Three qubits on a chain with XY exchange, and two modes with transverse and bond coupling

With Pauli matrices X, Y, Z and untruncated oscillators a and b, in units of a's quantum,
H = 0.25(Z₁ + Z₂) + 0.5Z₃ − 0.25(X₁X₂ + Y₁Y₂ + X₂X₃ + Y₂Y₃) + a†a + 0.5b†b + 0.6(X₁ + X₂ + X₃)(a + a†) + 0.25(X₁X₂ + Y₁Y₂ − X₂X₃ − Y₂Y₃)(b + b†).
Bound the ground energy E from below, by sums of squares and by constraints on the ground state's moments.

Bounds are rounded outwards (lower ones down, upper ones up). Gaps and percentages come from the printed numbers, unless stated otherwise.

H is real and commutes with Z₁Z₂Z₃(−1)^(a†a). A Ritz state with up to 20 quanta gives E ≤ −3.85217887, which is S ≈ 2.73 below the uncoupled level at −1.123. Dropping the squares A†A with A = 0.6(X₁ + X₂ + X₃) + a and 0.5A†A with A = 0.5(X₁X₂ + Y₁Y₂ − X₂X₃ − Y₂Y₃) + b leaves −1.58 + 0.25(Z₁ + Z₂) + 0.5Z₃ − 0.97(X₁X₂ + X₂X₃) − 0.25(Y₁Y₂ − Z₁Z₂ − Y₁Y₃ + Y₂Y₃ − Z₂Z₃) − 0.47X₁X₃, so E ≥ −4.4103, a gap of 0.20 S.

Any other squares A†A may be dropped too, if what remains acts on the qubits alone. Letting A combine a, a†, b, b† and qubit operators of the same symmetry gives −3.9159, closing 89% of that gap. Further terms in A, the best pair first, with the runners-up in brackets:
Z₁Z₂X₃b and Z₁Z₂X₃b†: −3.8995, 92% closed (in their place, the pair with Z₁Z₂X₃a would reach about −3.8995 and that with X₁X₃a −3.8996).
X₁X₃a and X₁X₃a†: −3.8783, 95% closed (in their place, the pair with X₂X₃a would reach about −3.8788 and that with Z₁Z₂Z₃a −3.8869).
X₁Z₂Z₃b and X₁Z₂Z₃b†: −3.8629, 98% closed (in their place, the pair with iZ₂Y₃b would reach about −3.8632 and that with iY₂Z₃b −3.8637).
iY₁Z₂X₃a and iY₁Z₂X₃a†: −3.8595, 99% closed (in their place, the pair with Z₁Z₂a would reach about −3.8595 and that with iZ₁Y₂X₃a −3.8595).
iX₁Y₃a and iX₁Y₃a†: −3.8575, 99% closed (in their place, the pair with Z₃a would reach about −3.8575 and that with iX₂Y₃a −3.8577).

Pruned and rounded, such a certificate is H = R + Σ Qᵢⱼvᵢ†vⱼ, with Q positive semidefinite and given by its lower triangle:
v = (X₁, X₂, X₃, iY₁Y₂Y₃, a, a†),
Q = [0.362; 0.361, 0.362; 0.359, 0.36, 0.366; −0.013, −0.015, −0.023, 0.015; 0.595, 0.593, 0.586, −0.013, 0.987; 0.005, 0.007, 0.014, −0.013, 0, 0.013].
v = (X₁X₂, Y₁Y₂, X₂X₃, Y₂Y₃, iX₁Z₂Y₃, iY₁Z₂X₃, b, b†),
Q = [0.144; 0.159, 0.213; −0.147, −0.174, 0.155; −0.192, −0.258, 0.209, 0.387; −0.206, −0.275, 0.224, 0.408, 0.432; 0.151, 0.218, −0.169, −0.284, −0.302, 0.238; 0.198, 0.161, −0.188, −0.121, −0.136, 0.105, 0.447; 0.052, 0.089, −0.062, −0.129, −0.136, 0.105, 0, 0.053].
Expanding reproduces H's terms with oscillators, for example:
X₁a: 0.595 + 0.005 = 0.6
X₂a: 0.593 + 0.007 = 0.6
X₃a: 0.586 + 0.014 = 0.6
X₁X₂b: 0.198 + 0.052 = 0.25
Y₁Y₂b: 0.161 + 0.089 = 0.25
X₂X₃b: −0.188 − 0.062 = −0.25
Y₂Y₃b: −0.121 − 0.129 = −0.25
a†a: 0.987 + 0.013 = 1
b†b: 0.447 + 0.053 = 0.5
iY₁Y₂Y₃a: 0.013 − 0.013 = 0
What remains is R = −2.74 + 0.25(Z₁ + Z₂) + 0.5Z₃ − 0.156X₁X₂ + 0.088Y₁Y₂ + 0.318Z₁Z₂ − 0.424X₁X₃ + 0.516Y₁Y₃ + 0.604Z₁Z₃ − 0.534X₂X₃ + 0.162Y₂Y₃ + 0.418Z₂Z₃ − 0.046Y₁Y₂Z₃ − 0.03Y₁Z₂Y₃ − 0.026Z₁Y₂Y₃, whose lowest eigenvalue gives E ≥ −4.013. This short version closes 71% of the first gap.

Allowing every A that is linear in the oscillators is the same as minimizing ⟨H⟩ over moments of degree 2 with all ⟨A†A⟩ ≥ 0, and gives −3.8548. An eigenstate also has ⟨[H, O]⟩ = 0, which that optimum violates. Of the most violated cases, these four gain most, with shares from unrounded bounds:
[H, X₂Z₃a] = −0.6Z₃ − 0.6iX₂Y₃ − 0.6X₁X₂Z₃ + 0.5iY₃a − X₂Z₃a + 0.5iY₂Z₃a + 0.5iY₁Z₂Z₃a + 0.5i(Y₃ab + Y₃b†a) − 1.2i(X₂Y₃a² + X₂Y₃a†a) − 0.5i(Y₁Z₂Z₃ab + Y₁Z₂Z₃b†a) has the mean −0.087. Imposed alone, it closes 16% of what is left.
[H, X₁Z₃a] = −0.6Z₃ − 0.6iX₁Y₃ − 0.6X₁X₂Z₃ − X₁Z₃a + 0.5iY₁Z₃a + 0.5i(X₁X₂Y₃a − X₁Y₂X₃a + Z₁Y₂Z₃a) − 1.2i(X₁Y₃a² + X₁Y₃a†a) + 0.5i(X₁X₂Y₃ab + X₁X₂Y₃b†a − X₁Y₂X₃ab − X₁Y₂X₃b†a − Z₁Y₂Z₃ab − Z₁Y₂Z₃b†a) has the mean −0.082. Imposed alone, it closes 14% of what is left.
[H, Y₁Y₂X₃a] = −0.6Y₁Y₂ + 0.6i(Y₁Z₂X₃ + Z₁Y₂X₃) − 0.5i(Y₁Z₂a − Y₁Z₃a) − 0.5i(X₁Y₂X₃a + Y₁X₂X₃a) − Y₁Y₂X₃a + iY₁Y₂Y₃a − 0.5i(Y₁Z₂ab + Y₁Z₂b†a − Y₁Z₃ab − Y₁Z₃b†a) + 1.2i(Y₁Z₂X₃a² + Y₁Z₂X₃a†a + Z₁Y₂X₃a² + Z₁Y₂X₃a†a) has the mean 0.090. Imposed alone, it closes 12% of what is left.
[H, Z₁Z₂X₃a] = −0.6Z₁Z₂ − 0.6i(Y₁Z₂X₃ + Z₁Y₂X₃) + 0.5iZ₁Y₂a − Z₁Z₂X₃a + iZ₁Z₂Y₃a + 0.5i(Z₁Y₂ab + Z₁Y₂b†a) − 1.2i(Y₁Z₂X₃a² + Y₁Z₂X₃a†a + Z₁Y₂X₃a² + Z₁Y₂X₃a†a) has the mean −0.082. Imposed alone, it closes 11% of what is left.
A ground state has ⟨O†[H, O]⟩ ≥ 0 as well, since O cannot lower its energy. The cases that limit the fourth moments are
O = a²: ⟨1.2(X₁a†²a + X₂a†²a + X₃a†²a) + 2a†²a²⟩ ≤ 0.
O = ab: ⟨0.6(X₁a†b†b + X₂a†b†b + X₃a†b†b) + 0.25(X₁X₂a†b†a + Y₁Y₂a†b†a − X₂X₃a†b†a − Y₂Y₃a†b†a) + 1.5a†b†ab⟩ ≤ 0.
O = b²: ⟨0.5(X₁X₂b†²b + Y₁Y₂b†²b − X₂X₃b†²b − Y₂Y₃b†²b) + b†²b²⟩ ≤ 0.

In the table O runs over the products whose commutator fits the degree, and ⟨Oᵢ†[H, Oⱼ]⟩ is a positive matrix.
constraints | moments | lower bound | gap/S | time
degree 2: squares | 251 | −3.8548 | 9.6e-4 | 70 ms
and [H, O] | 251 | −3.85282 | 2.3e-4 | 80 ms
and O†[H, O] | 251 | −3.85281 | 2.3e-4 | 0.3 s
degree 4: squares alone | 1143 | −3.8548 | 9.6e-4 | 4 s
and O†[H, O] for O = a², ab, b² | 1143 | −3.8538 | 5.9e-4 | 4 s
and [H, O] | 1143 | −3.85245 | 9.9e-5 | 6 s
and O†[H, O] | 1143 | −3.85217956* | 2.5e-7 | 60 s
*Proved, but the solver was too inaccurate to tell whether these constraints give more.
Squares of degree 4 alone gain nothing, as their quartic terms cannot cancel. The solver's residuals are bounded with the ground state's ‖aᵏψ‖ ≤ 1.8ᵏ and ‖bᵏψ‖ ≤ 2ᵏ, which follow from taking those powers for O. Maximizing ⟨H⟩ under the last row's constraints gives E ≤ −3.85170 with no trial state.

With ⟨H⟩ held below the Ritz bound, the sixth row encloses these moments of the equal mixture of ground states:
moment | first row's optimum (uncertified) | proved
⟨Z₁⟩ | −0.112 | [−0.1115, −0.1105]
⟨Z₂⟩ | −0.089 | [−0.094, −0.092]
⟨Z₃⟩ | −0.221 | [−0.222, −0.219]
⟨X₁X₂⟩ | 0.985 | [0.9836, 0.9842]
⟨Y₁Y₂⟩ | 0.080 | [0.065, 0.069]
⟨X₂X₃⟩ | 0.965 | [0.962, 0.964]
⟨Y₂Y₃⟩ | 0.066 | [0.059, 0.062]
⟨X₁a⟩ | −1.747 | [−1.750, −1.745]
⟨X₂a⟩ | −1.745 | [−1.747, −1.742]